Searching for the best lower bound from a fixed number of operators: two C–C σ bonds and one C–H σ bond of azetidine with its C1–C4 bond stretched to 1.90 Å

Azetidine (C₃H₇N, SMILES C1CNC1, with its heavy atoms numbered from the left), with its C1–C4 bond stretched from 1.53 to 1.90 Å. Bond lengths in Å: C1–C2 1.54; C1–H6 1.08. We keep 6 electrons in 6 delocalized RHF/6-31G orbitals, named by their main parts, and freeze the other 26. Filled in the mean field: 1 = σ(C1–C2) + σ(C1–C4) + σ(C1–H6), 2 = σ(C1–C2) − σ(C1–H6), 3 = σ(C1–C4). Empty: 4 = σ*(C1–C4), 5 = σ*(C1–C2), 6 = σ*(C1–H6).

Let a_p and b_p remove an up and a down electron from orbital p, and E_pq = a_p†a_q + b_p†b_q. Then H = Σ h_pq E_pq + ½ Σ (pq|rs) (E_pq E_rs − δ_qr E_ps) is defined by these rounded integrals, with h_pq = h_qp and (pq|rs) = (qp|rs) = (rs|pq). Any others are set to zero. That can drop small repulsion integrals, apart from their mean field, which we add to h. With that and the rounding, this H is only a model of the active space. Energies are in millihartree.
h11 = −3092, h22 = −2758, h33 = −2427, h44 = −2093, h55 = −2019, h66 = −1974, h12 = 37, h13 = 30, h14 = −120, h15 = −342, h16 = −110, h25 = −45, h26 = 251, h34 = −355, h35 = 33, h45 = −4, h56 = −29
(11|11) = 574, (11|22) = 511, (11|33) = 423, (11|44) = 427, (11|55) = 537, (11|66) = 496, (22|22) = 533, (22|33) = 383, (22|44) = 390, (22|55) = 476, (22|66) = 538, (33|33) = 475, (33|44) = 485, (33|55) = 389, (33|66) = 382, (44|44) = 528, (44|55) = 392, (44|66) = 401, (55|55) = 574, (55|66) = 445, (66|66) = 605
(12|12) = 131, (13|13) = 67, (14|14) = 37, (15|15) = 103, (16|16) = 48, (23|23) = 21, (24|24) = 16, (25|25) = 64, (26|26) = 121, (34|34) = 143, (35|35) = 28, (36|36) = 16, (45|45) = 29, (46|46) = 17, (56|56) = 57
(11|13) = −34, (11|14) = 38, (11|15) = 86, (11|16) = 32, (11|26) = −47, (11|34) = 89, (22|12) = −37, (22|13) = −35, (22|14) = 31, (22|15) = 47, (22|25) = 27, (22|26) = −30, (22|34) = 97, (22|45) = −17, (22|56) = 15, (33|13) = 46, (33|15) = 58, (33|16) = 23, (33|26) = −64, (33|35) = −16, (33|45) = 19, (44|13) = 53, (44|15) = 74, (44|16) = 28, (44|25) = 23, (44|26) = −83, (44|35) = −23, (44|45) = 27, (55|12) = 69, (55|13) = −53, (55|14) = 33, (55|15) = 49, (55|16) = 40, (55|23) = −28, (55|24) = 18, (55|25) = −35, (55|26) = −49, (55|34) = 85, (55|35) = 17, (55|36) = −24, (55|45) = −25, (55|56) = −37, (66|12) = −89, (66|13) = −25, (66|14) = 31, (66|15) = 69, (66|23) = 17, (66|25) = 64, (66|26) = −21, (66|34) = 114, (66|56) = 48
(12|15) = −17, (12|23) = −28, (12|24) = 17, (12|25) = −45, (12|26) = −31, (12|34) = −19, (12|35) = 19, (12|36) = −23, (12|56) = −71, (13|14) = 18, (13|25) = 16, (13|26) = −16, (13|34) = −37, (13|45) = 36, (14|26) = −15, (14|34) = 32, (14|35) = 19, (15|25) = 42, (15|26) = −59, (15|34) = 49, (15|35) = −29, (15|56) = 16, (16|25) = −30, (16|26) = −45, (23|25) = 17, (23|56) = 18, (25|34) = 22, (25|35) = −20, (25|56) = 25, (26|34) = −40, (26|35) = 16, (26|36) = 15, (26|56) = 40, (34|45) = −27

E₀ is the lowest energy of this finite-basis H for 6 electrons with total spin 0. ⟨H⟩ is linear in the moments γ_pq = ⟨E_pq⟩ and Γ(pq|rs) = ⟨E_pq E_rs⟩ − δ_qr γ_ps, the spin-free one- and two-electron reduced density matrices (RDMs). As H is real, we can take the state to be real, with γ_pq = γ_qp and Γ(pq|rs) = Γ(rs|pq) = Γ(qp|sr). Minimizing ⟨H⟩ over all values of the moments that meet a chosen set of necessary conditions is a semidefinite program, and gives a lower bound (the variational 2-RDM method, or bootstrap).

Our operators are the excitations E_pq, the triplet excitations M_pq = √6 b_p†a_q, the singlet pairs S_pq = b_q a_p + b_p a_q, the triplet pairs T_pq = √6 a_q a_p, the hole pairs S† and T†, and c_p = √2 a_p and c†. The square roots only clear fractions. Averaging a state over all directions of its spin leaves γ and Γ unchanged, so we always do so, for trial states too. Then γ and Γ determine the averages of our operators' products. Normal ordering gives
⟨E_pq†E_rs⟩ = δ_pr γ_qs + Γ(qp|rs)
⟨M_pq†M_rs⟩ = 3δ_pr γ_qs − Γ(qp|rs) − 2Γ(qs|rp)
⟨S_pq†S_rs⟩ = Γ(pr|qs) + Γ(ps|qr)
For holes, add 2δ_pq w_rs + 2δ_rs w_pq − δ_ps w_rq − δ_rq w_ps to each Γ(pq|rs), where w = δ − γ.

The N-representability conditions that we impose are:
- Sum rules, two for the number of electrons and one for the total spin: Σ γ_pp = 6, Σ_r Γ(pq|rr) = 5γ_pq and Σ_r Γ(pr|rq) = −γ_pq.
- Box bounds: 0 ≤ γ_pp ≤ 2, 0 ≤ Γ(pp|qq) ≤ 4, and any other γ is within ±1 and Γ within ±2.
- ⟨A†A⟩ ≥ 0 for each single operator A above.
- The square O†O has ⟨O†O⟩ ≥ 0 for every real combination O of the operators in a chosen basis, so that their moment matrix ⟨A†B⟩ is positive semidefinite. It has a block for each type of operator, and the constant 1 counts as type E. Complete blocks give the P (S, T), Q (S†, T†) and G (E, M) conditions.

This H is small enough to diagonalize, so we do that first. To make a trial state, we take the main kets of the exact lowest state, and optimize and round their amplitudes. This trial state, which we don't normalize, gives an upper bound. In its kets, pq creates the singlet pair a_p†b_q† + a_q†b_p†, and pp creates a_p†b_p†.
ψ = 200|11 22 33⟩ − 32|11 22 44⟩ − 14|11 33 66⟩ − 10|22 33 55⟩ − 8|11 33 55⟩ + 6|13 22 44⟩ + 5|12 33 55⟩ − 5|12 33 66⟩ + 4|11 26 34⟩ − 4|12 33 56⟩ + 4|13 22 45⟩ − 4|13 22 55⟩ − 4|22 33 44⟩ − 4|22 33 66⟩ − 3|11 22 55⟩ − 3|11 23 55⟩ + 2|11 23 66⟩ − 2|11 25 34⟩ − 2|11 26 35⟩ + 2|11 44 66⟩ − 2|15 22 34⟩ + 2|15 26 33⟩ + 2|22 44 55⟩ + |11 44 55⟩ − |12 44 55⟩ + |12 44 56⟩ + |12 44 66⟩ + |14 26 33⟩ + |33 55 66⟩
Its energy is U ≈ −10204.561, and its correlation energy, counted from its first ket, is 63. The orbitals hold 1.98, 1.98, 1.94, 0.06, 0.02 and 0.02 electrons. By the gap we mean U minus the lower bound, and by a gain or loss a rise or fall of the lower bound. We also solve with complete blocks beforehand, and use that bound and E₀ to judge our progress and decide when to stop.

We start with the operators that come nearest to annihilating ψ, those whose ⟨A†A⟩ in ψ is under 0.1 times its average over all states with this number and spin:
Block E: all but the constant, E11, E22, E33, E41, E42, E43, E51, E52, E53, E61, E62 and E63
Block M: all but M31, M32, M34, M41, M42, M43, M51, M52, M53, M54, M61, M62, M63 and M64
Block S: all but S11, S12, S13, S22, S23 and S33
Block S†: all but S44†, S45†, S46†, S55†, S56† and S66†
Block T: all but T12, T13, T14, T23 and T24
Block T†: all but T35†, T36†, T45†, T46† and T56†
Block c: c4, c5, c6
Block c†: c1†, c2†, c3†
The bound is then −13036.

We may add 10 operators, and want the smallest gap. We first choose them greedily. At each step we look for single operators or small groups that would rule out the current minimizer, and shortlist them, mainly by cheap estimates that use ψ. We try each candidate by solving again, and keep the one that raises the bound most per operator. Those that we show or work through are picked afterwards: the winner, and a sample that favours large gains and violations. Choices are made before rounding, and ties or very near ties are broken arbitrarily. Gains, losses and computed bounds follow from the rounded gaps, so a very small gain or loss shows as zero. Moments, matrix entries, weights and other diagnostics are each rounded from unrounded values, so they can disagree in the last digits, or show as zero when small. Numbers are computed in floating point unless they are called proved. Proved bounds are rounded outwards, and the windows between them come from the printed numbers, as do percentages. By the minimizer we mean the optimal moments, taken near their analytic centre if they aren't unique.

The dual solution is a certificate: it writes ⟨H⟩ as the bound plus nonnegative terms, such as weighted squares. A term's slack is its value in ψ, so the slacks add up to the gap and show where the bound, or ψ, falls short. In a tight certificate, an operator's square can therefore have a large weight only if the operator nearly annihilates ψ. A certificate's split into squares isn't unique, so squares that we quote in different places can come from different splits.

Step 1. The gap is 2831. We try 30 candidates, and show 10.
Terms with most slack, taking at most one from each block: 143(2 + Γ(34|34)) has 242; 118(2 − Γ(15|26)) has 227; 121(2 + Γ(26|26)) has 225.
(a) The minimizer has Γ(14|26) = 2 (0.02 in ψ; coefficient −30 in ⟨H⟩, counting every term with this moment) and Γ(15|26) = 2 (0.08 in ψ; coefficient −118 in ⟨H⟩). For A = E14, B = E15 and C = E62,
⟨A†A⟩ = γ44 + Γ(14|41) = 0
⟨A†B⟩ = γ45 + Γ(14|51) = 0, ⟨B†B⟩ = γ55 + Γ(15|51) = 0
⟨A†C⟩ = Γ(14|26) = 2, ⟨B†C⟩ = Γ(15|26) = 2, ⟨C†C⟩ = γ22 + Γ(26|62) = 2
So O = A + B − C has ⟨O†O⟩ = −6.0, against 1.8 in ψ.
Adding E62 would constrain Γ(15|26), Γ(26|26), Γ(16|26), Γ(26|34) and 3 more, whose box-bound terms have slack 227 + 225 + 176 + 154 + 182 = 964. It gains 962.
(b) The minimizer has Γ(15|25) = −2 (−0.05 in ψ; coefficient 84 in ⟨H⟩), γ22 = 2, γ55 = 0, Γ(11|55) = 0, Γ(15|51) = 0, Γ(22|55) = 0 and Γ(25|52) = 0. For O = M15 − 0.6 M52,
⟨O†O⟩ = [3γ55 − 2Γ(11|55) − Γ(15|51)] + 0.36[3γ22 − 2Γ(22|55) − Γ(25|52)] + 3.6Γ(15|25) = 0.00 + 2.16 − 7.20 = −5.04, against 2.0 in ψ.
Adding M52 would constrain Γ(15|26), Γ(15|25), Γ(25|25), Γ(16|25) and 2 more, whose box-bound terms have slack 227 + 164 + 123 + 119 + 142 = 775. It gains 743.
(c) The minimizer has Γ(36|36) = −2 (0.00 in ψ; coefficient 16 in ⟨H⟩) and Γ(26|36) = −2 (−0.02 in ψ; coefficient 30 in ⟨H⟩). For A = M26, B = M36 and C = M63,
⟨A†A⟩ = 3γ66 − 2Γ(22|66) − Γ(26|62) = 0
⟨A†B⟩ = −2Γ(23|66) − Γ(26|63) = 0, ⟨B†B⟩ = 3γ66 − 2Γ(33|66) − Γ(36|63) = 0
⟨A†C⟩ = −3Γ(26|36) = 6, ⟨B†C⟩ = −3Γ(36|36) = 6, ⟨C†C⟩ = 3γ33 − 2Γ(33|66) − Γ(36|63) = 6
So O = A + B − C has ⟨O†O⟩ = −18, against 5.7 in ψ.
Adding M63 would constrain Γ(26|34), Γ(26|35), Γ(26|36) and Γ(36|36), whose box-bound terms have slack 154 + 63 + 59 + 32 = 308. It gains 193.
Gains from other candidates: E41 → 331; E43 → 806; E51 → 880; M62 → 649; S12 → 587; S13 → 396; S55† → 742.
We keep E62. The new certificate has E62 in the square of E26 − 0.98 E15 − 0.74 E16 + 0.38 E62 + …, with weight 160, and its cross terms with E62 supply all of the coefficient 121 of Γ(26|26) in ⟨H⟩.

Step 2. The gap is 1869. We try 30 candidates, and show 13.
Terms with most slack: 143(2 + Γ(34|34)) has 242; 103(2 + Γ(15|15)) has 196.
(a) The minimizer has Γ(35|35) = −2 (−0.03 in ψ; coefficient 28 in ⟨H⟩) and Γ(15|34) = −2 (−0.08 in ψ; coefficient 98 in ⟨H⟩). For A = M14, B = M35 and C = M53,
⟨A†A⟩ = 3γ44 − 2Γ(11|44) − Γ(14|41) = 0.00
⟨A†B⟩ = −2Γ(13|54) − Γ(14|53) = 0.00, ⟨B†B⟩ = 3γ55 − 2Γ(33|55) − Γ(35|53) = 0.00
⟨A†C⟩ = −Γ(14|35) − 2Γ(15|34) = 6, ⟨B†C⟩ = −3Γ(35|35) = 6, ⟨C†C⟩ = 3γ33 − 2Γ(33|55) − Γ(35|53) = 5.90
So O = A + B − C has ⟨O†O⟩ = −18, against 5.3 in ψ.
Adding M53 would constrain Γ(15|34), Γ(15|35), Γ(25|34), Γ(25|35) and 2 more, whose box-bound terms have slack 188 + 114 + 86 + 79 + 130 = 597. It gains 514.
(b) The minimizer has Γ(25|25) = −2 (−0.08 in ψ; coefficient 64 in ⟨H⟩), γ22 = 1.99, γ55 = 0.01 and Γ(25|52) = −0.01. For O = E25 + 0.6 E52,
⟨O†O⟩ = [γ55 + Γ(25|52)] + 0.36[γ22 + Γ(25|52)] + 1.2Γ(25|25) = 0.00 + 0.71 − 2.40 = −1.69, against 0.62 in ψ.
Adding E52 would constrain Γ(15|25), Γ(25|25), Γ(16|25), Γ(25|34) and Γ(25|35), whose box-bound terms have slack 164 + 123 + 119 + 86 + 79 = 571. It gains 560.
(c) The minimizer has Γ(15|25) = −2 (−0.05 in ψ; coefficient 84 in ⟨H⟩) and Γ(25|25) = −2 (−0.08 in ψ; coefficient 64 in ⟨H⟩). For A = S12†, B = S22† and C = S55†,
⟨A†A⟩ = 2 − γ11 − γ22 + Γ(11|22) + Γ(12|21) = 0.00
⟨A†B⟩ = −2γ12 + 2Γ(12|22) = 0.00, ⟨B†B⟩ = 4 − 4γ22 + 2Γ(22|22) = 0.00
⟨A†C⟩ = 2Γ(15|25) = −4, ⟨B†C⟩ = 2Γ(25|25) = −4, ⟨C†C⟩ = 4 − 4γ55 + 2Γ(55|55) = 3.95
So O = A + B + C has ⟨O†O⟩ = −12, against 3.5 in ψ.
Adding S55† would constrain Γ(15|15), Γ(15|25), Γ(25|25), Γ(15|35) and 2 more, whose box-bound terms have slack 196 + 164 + 123 + 114 + 134 = 731. It gains 727.
Gains from other candidates: E43 → 648; E43, E51 and E52 → 1434; E51 → 652; M42 → 67; M51 → 583; M51, M52 and M53 → 1106; S11 → 350; S12 → 289; S13 → 381; S22 → 154.
We keep S55†, which puts a singlet pair into σ*(C1–C2).

In tables, O combines the new operators, and perhaps some already in the basis, so that its square has a negative average at the minimizer.

Step 3. The gap is 1142. We try 29 candidates, and show 11.
Slack in each block or other part of the certificate, leaving out any that rounds to zero: box bounds 1067, E 49, M 4, S 5, S† 16, T† 1.
Terms with most slack: 143(2 + Γ(34|34)) has 242; 98(2 + Γ(15|34)) has 188.
The off-diagonal moments that lower the minimizer's energy most, relative to ψ, are γ34 = 1 (0.00 in ψ; coefficient −710 in ⟨H⟩), Γ(34|34) = −2 (−0.31 in ψ; coefficient 143 in ⟨H⟩) and Γ(15|34) = −2 (−0.08 in ψ; coefficient 98 in ⟨H⟩).
The minimizer has Γ(24|24) = −2 (0.00 in ψ; coefficient 16 in ⟨H⟩), Γ(14|14) = −2 (−0.04 in ψ; coefficient 37 in ⟨H⟩), Γ(34|34) = −2 (−0.31 in ψ; coefficient 143 in ⟨H⟩), Γ(11|11) = 1.95, Γ(12|12) = 0.01, Γ(13|13) = 0.01, Γ(22|22) = 1.96, Γ(23|23) = 0.01, Γ(33|33) = 1.94 and Γ(44|44) = 0.01. For O = S44 + 0.4 S11 + 0.4 S22 + 0.4 S33,
⟨O†O⟩ = 2Γ(44|44) + 0.32Γ(11|11) + 0.32Γ(22|22) + 0.32Γ(33|33) + 1.6Γ(14|14) + 1.6Γ(24|24) + 1.6Γ(34|34) + 0.64Γ(12|12) + 0.64Γ(13|13) + 0.64Γ(23|23) = 1.89 (diagonal) − 9.58 (cross terms) = −7.69, against 1.4 in ψ.
Adding S11, S22 and S33 would constrain Γ(34|34), Γ(16|16), Γ(14|14), Γ(36|36) and Γ(24|24), whose box-bound terms have slack 242 + 94 + 73 + 32 + 32 = 473. They gain 472, and separately they gain 158, 33 and 270.
Other candidates:
add | O | ⟨O†O⟩ | in ψ | gain
E43 | E14 + E25 + E43 | −6.0 | 1.8 | 641
E53 | E14 + 0.6 E53 | −1.7 | 0.67 | 74
M41 | M35 − 0.6 M41 | −5.1 | 1.9 | 285
M43 | M14 + M15 − M43 | −18 | 5.3 | 222
S11 | S66 + 0.6 S11 | −3.4 | 1.4 | 158
S13 | S44 + 0.8 S13 | −5.1 | 1.2 | 264
S33 | S66 + 0.6 S33 | −3.4 | 1.4 | 270
S44† | S13† + S22† + S44† | −12 | 3.7 | 468
S56† | S12† − 0.7 S56† | −2.2 | 0.84 | 124
T36†, T46† | T36† + 0.4 T46† | −1.4 | 1.1 | 1
We keep E43, which moves an electron from σ(C1–C4) to σ*(C1–C4).

Step 4. The gap is 501. We try 24 candidates, and show 12.
Slack by part: box bounds 425, E 46, M 5, S 4, S† 20, T† 1.
Terms with most slack: 60(2 − Γ(16|25)) has 119; 48(2 + Γ(16|16)) has 94; 38(2 + Γ(14|35)) has 75.
(a) The minimizer has Γ(16|25) = 2 (0.02 in ψ; coefficient −60 in ⟨H⟩), γ11 = 1.94, γ55 = 0.06, Γ(16|61) = −0.01 and Γ(25|52) = −0.04. For O = E25 − 0.6 E61,
⟨O†O⟩ = [γ55 + Γ(25|52)] + 0.36[γ11 + Γ(16|61)] − 1.2Γ(16|25) = 0.02 + 0.69 − 2.40 = −1.69, against 0.69 in ψ.
Adding E61 would constrain Γ(16|25) and Γ(16|16), whose box-bound terms have slack 119 + 94 = 213. It gains 207.
(b) The minimizer has Γ(14|35) = −2 (−0.02 in ψ; coefficient 38 in ⟨H⟩), Γ(14|41) = −0.06 and Γ(35|53) = −0.02. For O = E35 + 0.6 E41,
⟨O†O⟩ = [γ55 + Γ(35|53)] + 0.36[γ11 + Γ(14|41)] + 1.2Γ(14|35) = 0.04 + 0.68 − 2.40 = −1.68, against 0.67 in ψ.
Adding E41 would constrain Γ(14|35) and Γ(14|14), whose box-bound terms have slack 75 + 73 = 148. It gains 143.
(c) The minimizer has Γ(16|16) = −2 (−0.04 in ψ; coefficient 48 in ⟨H⟩), Γ(11|11) = 1.91 and Γ(66|66) = 0.01. For O = S66 + 0.6 S11,
⟨O†O⟩ = 2Γ(66|66) + 0.72Γ(11|11) + 2.4Γ(16|16) = 0.02 + 1.38 − 4.80 = −3.40, against 1.4 in ψ.
Adding S11 would constrain Γ(16|16) and Γ(14|14), whose box-bound terms have slack 94 + 73 = 167. It gains 158.
Gains from other candidates: E52 → 115; E53 → 73; M41 → 122; M43 → 69; M51 → 106; M61 → 169; S12 → 119; S22 → 35; S66† → 135.
We keep E61. The new certificate has E61 in the square of E25 − 0.8 E16 + 0.6 E26 − 0.21 E61 + …, with weight 145, and its cross terms with E61 supply all of the coefficient −60 of Γ(16|25) in ⟨H⟩.

Steps 5 to 10, showing only what we keep:
step | gap | add | O | ⟨O†O⟩ | in ψ | gain
5 | 294.3 | E41 | E35 + 0.6 E41 | −1.7 | 0.67 | 143.5
6 | 150.8 | S44† | S22† + 0.6 S44† | −3.4 | 1.4 | 50.2
7 | 100.6 | S66† | S33† + 0.6 S66† | −3.3 | 1.5 | 40.2
8 | 60.4 | E51 | E26 − 0.9 E15 − 0.2 E51 + 0.2 E62 − 0.1 E43 | −0.094 | 0.054 | 17.4
9 | 43.0 | E52 | E16 + 0.3 E35 − 0.1 E52 | −0.031 | 0.016 | 11.6
10 | 31.4 | E53 | E14 + 0.6 E26 + 0.2 E53 | −0.027 | 0.066 | 5.9

With 10 operators added, the bound is −10230.05 and the gap is 25.49.

Later choices can make earlier ones redundant, so we next try swaps. We take out each of the added operators in turn, try up to 20 likely others in its place, and list the best of them. For up to seven rounds we make the best swap, unless it gains very little. After the first round, a table may show only the best swap and a random sample of the others.

Swap 1. The gap is 25.49.
Slack by part: E 14.9, M 2.5, S 1.5, S† 4.7, T 0.9, T† 1.0.
Terms with most slack: the square of E34 + 0.88 E14 + 0.55 E35 − 0.38 E44 + … with weight 83 has 3.9; the square of S12† − 0.6 S23† − 0.53 S33† − 0.43 S22† + … with weight 82 has 2.0; the square of M46 + 0.84 M12 − 0.75 M22 + 0.68 M21 + … with weight 10 has 1.0.
take out | gap without it | put in | gap then
E41 | 29.80 | S45† | 25.43
E43 | 73.6 | S45† | 59.6
E51 | 45.1 | S56† | 36.7
E52 | 35.8 | S56† | 26.91
E53 | 31.4 | S45† | 26.67
E61 | 30.6 | S56† | 22.69
E62 | 49.5 | S56† | 37.3
S44† | 74.0 | S22 | 42.7
S55† | 35.3 | M51 | 31.4
S66† | 67.1 | S33 | 34.3
Without E61, the minimizer has Γ(16|25) = 0.24 (0.02 in ψ; coefficient −60 in ⟨H⟩) and Γ(11|22) = 3.899 (3.930 in ψ). For A = S12† and B = S56†,
⟨A†A⟩ = 2 − γ11 − γ22 + Γ(11|22) + Γ(12|21) = 0.011
⟨A†B⟩ = Γ(15|26) + Γ(16|25) = 0.38, ⟨B†B⟩ = 2 − γ55 − γ66 + Γ(55|66) + Γ(56|65) = 1.94
So O = A − 0.2B has ⟨O†O⟩ = −0.063, against 0.049 in ψ.
We swap E61 for S56†.

Swap 2. The gap is 22.69.
take out | gap without it | put in | gap then
E41 | 26.73 | S45† | 22.10
E51 | 37.7 | S45† | 30.5
S44† | 71.0 | S22 | 40.1
S55† | 36.1 | S11 | 32.0
S56† | 30.6 | E61 | 25.49
S66† | 161.8 | E61 | 65.4
Without E41, the minimizer has Γ(14|35) = −0.22 (−0.02 in ψ; coefficient 38 in ⟨H⟩) and Γ(11|33) = 3.81 (3.86 in ψ). For A = S13† and B = S45†,
⟨A†A⟩ = 2 − γ11 − γ33 + Γ(11|33) + Γ(13|31) = 0.011
⟨A†B⟩ = Γ(14|35) + Γ(15|34) = −0.36, ⟨B†B⟩ = 2 − γ44 − γ55 + Γ(44|55) + Γ(45|54) = 1.93
So O = A + 0.2B has ⟨O†O⟩ = −0.056, against 0.049 in ψ.
We swap E41 for S45†.

Swap 3. The gap is 22.10.
take out | gap without it | put in | gap then
E43 | 57.6 | S33 | 54.7
E51 | 32.1 | S33 | 30.0
E52 | 26.61 | E41 | 23.97
E53 | 25.48 | E41 | 23.05
E62 | 94.9 | E41 | 35.1
S44† | 143.6 | E41 | 69.1
S45† | 26.73 | E41 | 22.69
S55† | 37.5 | S11 | 33.4
S56† | 30.3 | E61 | 25.43
S66† | 161.3 | E61 | 65.6
These swaps would gain very little, if anything, so we stop.

A greedy search favours the blocks that it has already opened. So for each block that lacks more than 6 operators at the start, we also try filling it first, and using the others only once it stops gaining. In both stages we undo any last steps that gain little per operator. These are the operators picked, with the gap after each:
Block E first: E62 → 1869; E51 → 1217; E43 → 750; E52 → 435; E41 → 288.8; E61 → 190.7; E53 → 129.1; E63 → 97.1; E42 → 68.2; S44† → 47.0.
Block M first: M52 → 2088; M62 → 1594; M53 → 1171; M51 → 981; M43 → 805; M34 → 566; M42 → 371; M61 → 266.9; M41 → 181.3; M63 → 140.5.
We also try a beam search, with a tighter shortlist. It extends each basis by only its most promising candidates, and keeps the best four such bases of each size, counting those with equal gaps as one. It picks these, with the gap after each: E62 → 1869; S55† → 1142; E43 → 501; E61 → 294.3; S44† → 172.8; S45† → 95.4; S66† → 55.7; E51 → 40.4; E52 → 29.64; S56† → 24.48.

We can also work downwards, by completing blocks and then repeatedly dropping the new operators that the certificate needs least, until few enough are left:
blocks completed | new operators | gap with them all | left after pruning | gap
all | 55 | 7.25 | E43, E51, E52, E53, E62, S44†, S45†, S55†, S56†, S66† | 22.10
We also try completing block E or block M, but even that doesn't beat the greedy choice, so we don't prune them.

The best choice that we kept is E43, E51, E52, E53, E62, S44†, S45†, S55†, S56† and S66†, with a gap of 22.10 against the greedy 25.49. It has 8 operators in common with the greedy choice.

Completing every block, which gives all of P, Q and G, would leave a gap of 7.25. Adding the T1 and T2 conditions as well, ⟨O†O + OO†⟩ ≥ 0 for every cubic O, would leave 1.205.

The sum-of-squares certificate for the conditions that we chose, rounded to rational numbers and verified in exact arithmetic, proves E₀ ≥ −10226.67. These are some of its main squares:
weight | operator | slack
328 | S12† − 0.23 S22† − 0.13 S23† − 0.07 S56† + … | 0.6
177 | E26 − 0.47 E15 − 0.35 E16 − 0.21 E14 + … | 1.9
158 | E34 − 0.41 E13 + 0.31 E14 − 0.28 E44 + … | 2.6
132 | E15 + 0.62 E25 − 0.38 E35 − 0.35 E16 + … | 0.6
115 | S11† + 0.74 S22† + 0.22 S33† + 0.16 S14† + … | 2.0
83 | S33† − 0.35 S34† + 0.17 S44† + 0.16 S15† + … | 0.6
To see why S12† and S56† go together, note that S12†|12 33 56⟩ = −2 S56†|11 22 33⟩ and S12†|15 26 33⟩ = S56†|11 22 33⟩. In ψ, |12 33 56⟩, |15 26 33⟩ and |11 22 33⟩ have amplitudes −4, 2 and 200, so they cancel in S12† − 0.05 S56†. Its square averages to 0.0050 in ψ, against 0.010 for S12† alone.
Since E26 takes an electron from the nearly empty σ*(C1–H6), it nearly annihilates ψ, and its square averages to only 0.018 there.
Since E34 puts an electron into the nearly full σ(C1–C4), it nearly annihilates ψ, and its square averages to only 0.058 there.

With the trial state, we have proved −10226.67 ≤ E₀ ≤ −10204.56, a window of 22.11, or 35% of ψ's correlation energy. Our earlier diagonalization gave E₀ ≈ −10205.66, so the lower bound is off by 21.01 and the upper by 1.10.